Contact forces on a line: energy bounds for AAAABC with masses 1 : 1 : 2

Particles on a continuous line, at zero total momentum, have H = Σpᵢ²/2mᵢ − Σgᵢⱼ δ(xᵢ − xⱼ), with ħ = 1, masses m_A = 1, m_B = 1 and m_C = 2, and couplings g_AA = 0, g_AB = 1, g_AC = 2 and g_BC = −1. Like particles are bosons. Bound the bottom E of the spectrum of AAAABC, and test its stability.

Bounds given as decimals are rounded outwards (lower ones down, upper ones up), and decimal values of ε down. Percentages come from the printed numbers.

Pairs. If the kinetic energy is shared out as Σaᵢⱼpᵢⱼ², with pᵢⱼ conjugate to xᵢ − xⱼ, each attractive pair contributes at least −g²/4a. With μ the reduced mass, the naive a = 1/(10μ) drops the pairs' overall motion, and Hall and Post's a = (mᵢ + mⱼ)/(2μΣm) does not. Their optimized version also mixes spectators' momenta into each pᵢⱼ (particles are numbered alphabetically). Percentages are gaps to the best upper bound, relative to its size.
The attractive pairs AB and AC get a = (1/5, 3/20) and E ≥ 4 × (−5/4) + 4 × (−20/3) = −95/3 (341%), or a = (2/7, 9/28) and E ≥ 4 × (−7/8) + 4 × (−28/9) = −287/18 (122%). With p₁₅ = (p₁ − p₅)/2 + (18/239)p₆ and p₁₆ = (p₁ − p₆)/2 − (46/147)(p₂ + p₃ + p₄) − (4/21)p₅, the shares can be a = (0.38947, 0.60899), rounded down, and E ≥ −9.136 (27%).

Orderings. Cut space into the orderings of the particles, and split each contact's g into shares y and y′ for the two orderings that meet there. In one ordering, give the particles numbers u that step up by y from left to right. Completing the squares |∂ᵢΨ + 2mᵢuᵢΨ|², with Σmu shifted to 0, absorbs those shares and leaves the energy ε = −2[Σmu² − (Σmu)²/Σm], so E ≥ min ε. One choice is y = g/2. Another is Barta's, 2mᵢuᵢ = −∂ᵢ ln ψ for ψ = exp(−Σκᵢⱼ|xᵢ − xⱼ|) with κ = μg, and then ε is ψ's local energy. Mirror images are counted together.
Here κ = 0 (AA), 1/2 (AB), 4/3 (AC) and −2/3 (BC).
ordering | ε for y = g/2 | 2mu from ψ | its ε
AAAABC | −3/7 | −11/6, −11/6, −11/6, −11/6, 8/3, 14/3 | −283/18
AAAACB | −19/7 | −11/6, −11/6, −11/6, −11/6, 6, 4/3 | −299/18
AAABAC | −69/7 | −11/6, −11/6, −11/6, 5/3, −5/6, 14/3 | −110/9
AAABCA | −13/7 | −11/6, −11/6, −11/6, 5/3, 2, 11/6 | −82/9
AAACAB | −87/7 | −11/6, −11/6, −11/6, 10/3, 5/6, 4/3 | −163/18
AAACBA | −3 | −11/6, −11/6, −11/6, 10/3, 1/3, 11/6 | −86/9
AABAAC | −59/7 | −11/6, −11/6, 2/3, −5/6, −5/6, 14/3 | −175/18
AABACA | −111/7 | −11/6, −11/6, 2/3, −5/6, 2, 11/6 | −119/18
AABCAA | −19/7 | −11/6, −11/6, 2/3, −2/3, 11/6, 11/6 | −127/18
AACAAB | −83/7 | −11/6, −11/6, 2/3, 5/6, 5/6, 4/3 | −91/18
AACABA | −117/7 | −11/6, −11/6, 2/3, 5/6, 1/3, 11/6 | −50/9
ABAAAC | −45/7 | −11/6, −1/3, −5/6, −5/6, −5/6, 14/3 | −74/9
ABAACA | −89/7 | −11/6, −1/3, −5/6, −5/6, 2, 11/6 | −46/9
ACAAAB | −9 | −11/6, −2, 5/6, 5/6, 5/6, 4/3 | −83/18
BAAAAC | −27/7 | −4/3, −5/6, −5/6, −5/6, −5/6, 14/3 | −139/18
Halving is limited by AACABA, where u = (0, 0, 1, 2, 5/2, 3) and E ≥ −2[85/4 − (19/2)²/7] = −117/7 (133%). Barta's choice is limited by AAAACB, and gives E ≥ −299/18 (131%).

Best shares. Maximizing min ε, with y + y′ ≥ g at each contact, is a convex problem, whose solution is rounded here. The last column compares its multipliers with the orderings' probabilities in the best one-term trial state, each rounded so that they add up to 1.
ordering | y | ε | probability
AAAABC | 0, 0, 0, 1.71, −0.4 | −7.356 | 0.020 / 0.013
AAAACB | 0, 0, 0, 1.62, −0.6 | −7.394 | 0.067 / 0.037
AAABAC | 0, 0, 1.21, −0.71, 1.18 | −7.374 | 0.029 / 0.020
AAABCA | 0, 0, 1.44, −0.37, 0.82 | −7.323 | 0.049 / 0.045
AAACAB | 0, 0, 1.24, 0.38, 0.01 | −7.333 | 0.101 / 0.090
AAACBA | 0, 0, 1.43, −0.63, 0.99 | −7.382 | 0.081 / 0.072
AABAAC | 0, 0.82, −0.21, 0, 1.27 | −7.360 | 0.038 / 0.030
AABACA | 0, 0.98, −0.44, 0.85, 0.73 | −7.446 | 0.066 / 0.067
AABCAA | 0, 1.22, −0.5, 1.15, 0 | −7.336 | 0.074 / 0.075
AACAAB | 0, 0.89, 0.76, 0, 0.27 | −7.432 | 0.112 / 0.133
AACABA | 0, 1.02, 0.57, −0.22, 0.73 | −7.389 | 0.094 / 0.106
ABAAAC | 0.48, 0.18, 0, 0, 1.36 | −7.325 | 0.045 / 0.043
ABAACA | 0.59, 0.02, 0, 0.98, 0.64 | −7.349 | 0.082 / 0.096
ACAAAB | 0.55, 1.11, 0, 0, 0.41 | −7.336 | 0.093 / 0.120
BAAAAC | 0.52, 0, 0, 0, 1.45 | −7.333 | 0.049 / 0.053
So E ≥ −7.446, and with six decimals in y, E ≥ −7.368 (2.6%, 0.2 s).

Upper bounds. The state exp(−Σ c × gap between neighbours) is continuous if each rate c depends only on the two groups that the gap separates, and an ordering then has weight Π1/c, as does its mirror image.
Barta's ψ has c = 11/6 (A|AAABC), 4/3 (B|AAAAC), 14/3 (C|AAAAB), 11/3 (AA|AABC), 13/6 (AB|AAAC), 23/6 (AC|AAAB), 22/3 (BC|AAAA), 11/2 (AAA|ABC) and 3 (AAB|AAC), and the weighted mean of its ε gives E ≤ −6.897. Rates (2, 1.6, 4.5, 3.7, 2.6, 4.1, 6.3, 5.2, 3.5) give −7.103, and a sum of six such terms gives −7.183 (12 s).

Result. The same method bounds the fragments, whose energies are the break-up thresholds. For the whole cluster, −7.368 ≤ E ≤ −7.183. The thresholds obey E(AAAAC) ≥ −5.717, E(AAABC) ≥ −5.199, E(AAAC) + E(AB) ≥ −4.461 and E(AAC) + E(AAB) ≥ −3.282, and the rest are no lower than the last, so AAAABC is stable by at least 1.4.